Local-energy lower bounds in the ³Pᵉ sector of charges −1, −1, +2 with masses 1, 1, 0.5

Particles 1, 2 and 3 have charges −1, −1, +2 and masses 1, 1, 0.5, and move in continuous space. The first two are identical, with spin ½. With ħ = 1,
H = p₁²/2 + p₂²/2 + p₃² − 2/r₁ − 2/r₂ + 1/r₁₂,
where r₁ and r₂ are measured from particle 3 and p₃ = −p₁ − p₂.
The ³Pᵉ sector has L = 1, even parity and antisymmetry in the positions of 1 and 2. It has no s orbitals, so its continuum starts at E∞ = −1/6, the 2p energy of the pair (1, 3), whose reduced mass is 1/3. Bound the bottom E₁ of its spectrum from below without knowing any higher level, with gaps relative to the binding energy B = E∞ − E₁.

Bounds and the final range are rounded outwards (lower ends down, upper ends up). Gaps come from the printed numbers.

Barta's inequality. Every function of the sector with L_z = 1 is A times a function of r₁, r₂, r₁₂, with wⱼ = xⱼ + iyⱼ and A = w₁z₂ − z₁w₂. Take φ = N exp(−S) with N = A, which needn't be normalizable. Writing ψ = φf gives ⟨H⟩ = ∫ |φ|² Σᵢ|∇ᵢf|²/(2mᵢ) + ⟨Hφ/φ⟩, so E₁ is at least the infimum of the local energy Hφ/φ = V + Σᵢ(ΔᵢS − |∇ᵢS|² + 2∇ᵢS·∇ᵢN/N)/(2mᵢ), as the kinetic energy annihilates N. The poles of the potential V cancel if S's slope in each distance is exactly that pair's reduced mass times its attraction, divided by 1 plus the order of N's zero where that pair meets, here (1/3) × 2/2 and −0.5 × 1/2. That gives S₀ = (1/3)r₁ + (1/3)r₂ − 0.25r₁₂ and, with θᵢ the angle at particle i,
Hφ/φ = −19/48 + (1/12) cos θ₁ + (1/12) cos θ₂ − (2/9) cos θ₃.
This is least on a straight line, since a stationary triangle would need all three cosines' coefficients to share a strict sign. With particle 1, 2 or 3 in the middle it is −89/144, −89/144 or −1/144, so E₁ ≥ −89/144. Dropping the repulsion and p₃² gives −1, which is worse. From above, 154 Hylleraas terms give E₁ ≤ −0.246737, which sets the scale B ≈ 0.08007.

Cubic corrections. Take S = S₀ + P/(ℓ² + r₁² + r₂²) with ℓ = 9, where the cubic P leaves those slopes unchanged wherever two particles meet. Hφ/φ is concave in P, so the best P solves a convex problem. Its terms were dropped one at a time, always the one least missed on a sample of triangles. The table admits them in the reverse order, and gives the best bound so far:
term added | E₁ ≥ | gap/B
r₁₂² | −89/144 | 4.6
(r₁³ + r₂³) | −0.507 | 3.3
(r₁ + r₂)(r₁r₂ − r₁₂²) | −0.463 | 2.7
[r₁r₂(r₁ + r₂ − r₁₂) + r₁₂(r₁² + r₂²)/2] | −0.455 | 2.6
r₁₂³ | −0.356 | 1.4
(r₁² + r₂²) | −0.3292 | 1.0
With all the terms, ℓ = 4 gives −0.359, ℓ = 20 gives −0.369 and ℓ = 50 gives −0.482.

Certificates. Clearing denominators turns Hφ/φ − E into a polynomial of degree 11, and its Bernstein coefficients are checked to be nonnegative on boxes of size and shape that cover all triangles, however large. With P's coefficients rounded, which can cost a little,
P = 1.9r₁₂² − 0.15(r₁³ + r₂³) proves E₁ ≥ −0.514;
P = 2.31r₁₂² − 0.267(r₁³ + r₂³) − 0.234r₁₂³ − 0.346(r₁ + r₂)(r₁r₂ − r₁₂²) + 0.43[r₁r₂(r₁ + r₂ − r₁₂) + r₁₂(r₁² + r₂²)/2] proves E₁ ≥ −0.356;
P = 1.37(r₁² + r₂²) + 1.91r₁₂² − 0.265(r₁³ + r₂³) − 0.181r₁₂³ − 0.274(r₁ + r₂)(r₁r₂ − r₁₂²) + 0.334[r₁r₂(r₁ + r₂ − r₁₂) + r₁₂(r₁² + r₂²)/2] proves E₁ ≥ −0.3294. On a few triangles, the local energy of S₀ compares as follows with that for the last P, whose three parts use the unrounded slopes:
r₁, r₂, r₁₂ | Hφ/φ for S₀ | S's three slopes | V | terms linear in S | quadratic term | Hφ/φ
3, 6, 3 | −0.618 | 0.354, 0.267, −0.0685 | −0.667 | 0.869 | −0.495 | −0.293
3, 6, 6 | −0.358 | 0.356, 0.282, 0.0235 | −0.833 | 0.948 | −0.368 | −0.253
3, 15, 12 | −0.618 | 0.343, 0.0631, 0.0994 | −0.717 | 0.732 | −0.208 | −0.193
9, 12, 15 | −0.279 | 0.248, 0.137, 0.107 | −0.3222 | 0.1888 | −0.1595 | −0.2929
12, 15, 3 | −0.618 | 0.285, 0.176, −0.133 | 0.033 | 0.051 | −0.301 | −0.217
18, 24, 30 | −0.279 | 0.232, 0.0953, 0.0786 | −0.161 | 0.072 | −0.117 | −0.206

What holds the cubic bound down at ℓ = 9. The dual optimum (uncertified) is a distribution over the triangles where Hφ/φ is least, here with r₁ ≤ r₂. Each row merges nearby triangles and shows the heaviest:
weight | r₁, r₂, r₁₂
59% | 7.4, 7.4, 11.0
15% | 4.04, 4.04, ≈ 0 (flat)
15% | infinitely large, as 1.00 : 1.00 : ≈ 0 (flat)
7% | ≈ 0, 7.64, 7.64 (flat)
4% | infinitely large, as ≈ 0 : 1.00 : 1.00 (flat)
< 1% | all others

Higher degrees. Take S = S₀ + P/(ℓ² + r₁² + r₂²)ⁿ, with P of degree 2n + 1 and ℓ from a coarse scan:
n | coefficients | ℓ | E₁ ≥ | gap/B | seconds
1 | 6 | 9 | −0.3292 | 1.0 | 0.4
2 | 23 | 10 | −0.2557 | 0.11 | 2
3 | 55 | 9 | −0.24786 | 0.014 | 10
4 | 106 | 10 | −0.246888 | 0.0019 | 50
So −0.246888 ≤ E₁ ≤ −0.246737. The binding energy lies between 0.080070 and 0.080222.